Ground-state phase diagram of the lattice gas on the kagome bilayer

The infinite kagome bilayer consists of the integer points (x, y, z) with z = 0 or 1, and x and y not both even, with metric R² = x² + xy + y² + z². Each site has an occupation n = 0 or 1, and H = Σ V nᵢnⱼ + Σ W nᵢnⱼnₖ − Σ μ nᵢ, counting each pair once, with couplings labelled by symmetry class. W acts on every image of the right triangle (1,0,0), (0,1,0), (1,0,1) (4 per site).

class | R² | example | pairs per site
1 | 1 | (1,0,0) to (0,1,0), Δz = 0 | 2
1′ | 1 | (1,0,0) to (1,0,1), Δz = ±1 | 1/2

Bound the ground-state energy per site, E₀, for all real V₁, V₁′, W and μ.

With spatial averages θ = ⟨n⟩, P = ⟨nᵢnⱼ⟩ and T = ⟨nᵢnⱼnₖ⟩, the energy per site is E = −μθ + 2V₁P₁ + (1/2)V₁′P₁′ + 4WT. An inequality that holds in every state of a small cluster can be averaged over all the cluster's symmetry images. That makes it a linear constraint on these moments in any configuration, periodic or not. Below, a, b, c, … are the values on a cluster's sites, in order, and brackets give the classes of their pairs.

On the pair a (1,0,0), b (1,0,1) [in class 1′], L₁ = ⟨(1−a)(1−b)⟩ = 1 − 2θ + P₁′ ≥ 0.
On (1,0,0), (0,1,0) [in class 1], L₂ = ⟨(1−a)(1−b)⟩ = 1 − 2θ + P₁ ≥ 0.
On the right triangle a (1,0,0), b (0,1,0), c (1,0,1) [ac in class 1′; abc in T], L₃ = ⟨ac(1−b)⟩ = P₁′ − T ≥ 0.
On (1,0,0), (0,1,0), (1,0,1) [ab in class 1; abc in T], L₄ = ⟨ab(1−c)⟩ = P₁ − T ≥ 0.
On (1,0,0), (0,1,0), (1,0,1) [ab in class 1; ac in 1′; abc in T], L₅ = ⟨a(1−b)(1−c)⟩ = θ − P₁ − P₁′ + T ≥ 0.
On (1,0,0), (0,1,0), (1,1,0) [all pairs in class 1], the integer N = a+b+c has ⟨N⟩ = 3θ and ⟨N²⟩ = 3θ + 6P₁, so (N−1)(N−2) ≥ 0 gives L₆ = 1 − 3θ + 3P₁ ≥ 0.
On the tetrahedron a (1,0,0), b (0,1,0), c (1,1,0), d (1,0,1) [ab, ac, bc in 1; ad in 1′; abd, acd in T], L₇ = ⟨abc(1−d) + ad(1−b)(1−c) + (1−a)(1−b)(1−c)⟩ = 1 − 3θ + 3P₁ + P₁′ − 2T ≥ 0.
On a (1,0,0), b (0,1,0), c (1,1,0), d (1,0,1), e (0,1,1), f (1,1,1), add these lines, whose means follow the arrows:
  −(a + b + c + d + e + f) → −6θ
  −(ad + be + cf) → −3P₁′
  abd + abe + acd + acf + ade + adf + bce + bcf + bde + bef + cdf + cef → 12T
Over 2⁶ states the least sum is −3, so L₈ = 1 − 2θ − P₁′ + 4T ≥ 0.
On the sites of L₈, add:
  −(a + b + c + d + e + f) → −6θ
  −2(ad + be + cf) → −6P₁′
  abd + abe + acd + acf + ade + adf + bce + bcf + bde + bef + cdf + cef → 12T
Over 2⁶ states the least sum is −4, so L₉ = 2 − 3θ − 3P₁′ + 6T ≥ 0.
On the sites of L₈, add:
  −2(a + b + c + d + e + f) → −12θ
  −2(ad + be + cf) → −6P₁′
  abd + abe + acd + acf + ade + adf + bce + bcf + bde + bef + cdf + cef → 12T
Over 2⁶ states the least sum is −8, so L₁₀ = 4 − 6θ − 3P₁′ + 6T ≥ 0.

These, with the obvious T ≥ 0, enclose a polytope with 10 vertices. As E is linear, its least value at a vertex bounds E₀ from below.

vertex | k with Lₖ = 0 | θ | P₁ | P₁′ | T | E
I | 1, 2, 3, 4, 5, 7 | 1 | 1 | 1 | 1 | (4V₁ + V₁′ + 8W − 2μ)/2
II | 1, 2, 5, 10 | 5/6 | 2/3 | 2/3 | 1/2 | (8V₁ + 2V₁′ + 12W − 5μ)/6
III | 1, 5, 8, 9, 10 | 2/3 | 1/2 | 1/3 | 1/6 | (6V₁ + V₁′ + 4W − 4μ)/6
IV | 2, 4, 5, 6, 7, 9, 10 | 2/3 | 1/3 | 2/3 | 1/3 | (2V₁ + V₁′ + 4W − 2μ)/3
V | 1, 2, 6, 7, 8, 9, 10 | 2/3 | 1/3 | 1/3 | 1/6 | (4V₁ + V₁′ + 4W − 4μ)/6
VI | 1, 3, 5, 8 | 1/2 | 1/2 | 0 | 0 | (2V₁ − μ)/2
VII | 1, 3, 6, 7, 8 | 1/2 | 1/6 | 0 | 0 | (2V₁ − 3μ)/6
VIII | 4, 5, 6, 8, 9 | 1/3 | 0 | 1/3 | 0 | (V₁′ − 2μ)/6
IX | 3, 4, 6, 7 | 1/3 | 0 | 0 | 0 | −μ/3
X | 3, 4, 5 | 0 | 0 | 0 | 0 | 0

Periodic structures realize these:
I: the full lattice.
II: vacancies only where 2y + z ≡ 1 mod 4 (6-site cell).
III: vacancies only where 2x + z ≡ 2 mod 4 (6-site cell).
IV: vacancies only where y ≡ 0 mod 2 (6-site cell).
V: vacancies only at (1,1,0), (0,1,1), with periods (2,0,0), (0,2,0) (6-site cell).
VI: particles only where z ≡ 0 mod 2 (6-site cell).
VII: particles only where x + y + z ≡ 0 mod 2 (6-site cell).
VIII: particles only where x + y ≡ 0 mod 2 (6-site cell).
IX: particles only at (0,1,0), (1,1,1), with periods (2,0,0), (0,2,0) (6-site cell).
X: the empty lattice.

As all 10 are realized, the bound is always exact. A realized vertex is a ground state wherever no adjacent vertex (in brackets) is lower, for example:
VIII: 3V₁ + 2W ≥ μ (III), 4V₁ + V₁′ + 8W ≥ 2μ (IV), 2V₁ + 2W ≥ μ (V), 6V₁ ≥ V₁′ + μ (VI), 2V₁ ≥ V₁′ + μ (VII), V₁′ ≤ 0 (IX), 2μ ≥ V₁′ (X).
IX: 12V₁ + 3V₁′ + 24W ≥ 4μ (I), 2V₁ + V₁′ + 4W ≥ μ (IV), 2V₁ ≥ μ (VII), V₁′ ≥ 0 (VIII), μ ≥ 0 (X).
X: 4V₁ + V₁′ + 8W ≥ 2μ (I), 2V₁ ≥ μ (VI), V₁′ ≥ 2μ (VIII), μ ≤ 0 (IX).

The last table starts from the box in which each moment has its own range, and admits the Lₖ by cluster size. It counts the region's vertices and those that a structure realizes. The searches whose results were kept took 0.1 s, with candidate clusters and inequalities already listed.

inequalities | vertices | realized | relative volume
none | 16 | 2 | 202
up to 2 sites | 16 | 2 | 135
up to 3 sites | 9 | 7 | 1.19
up to 4 sites | 9 | 8 | 1.12
up to 6 sites | 10 | 10 | 1.00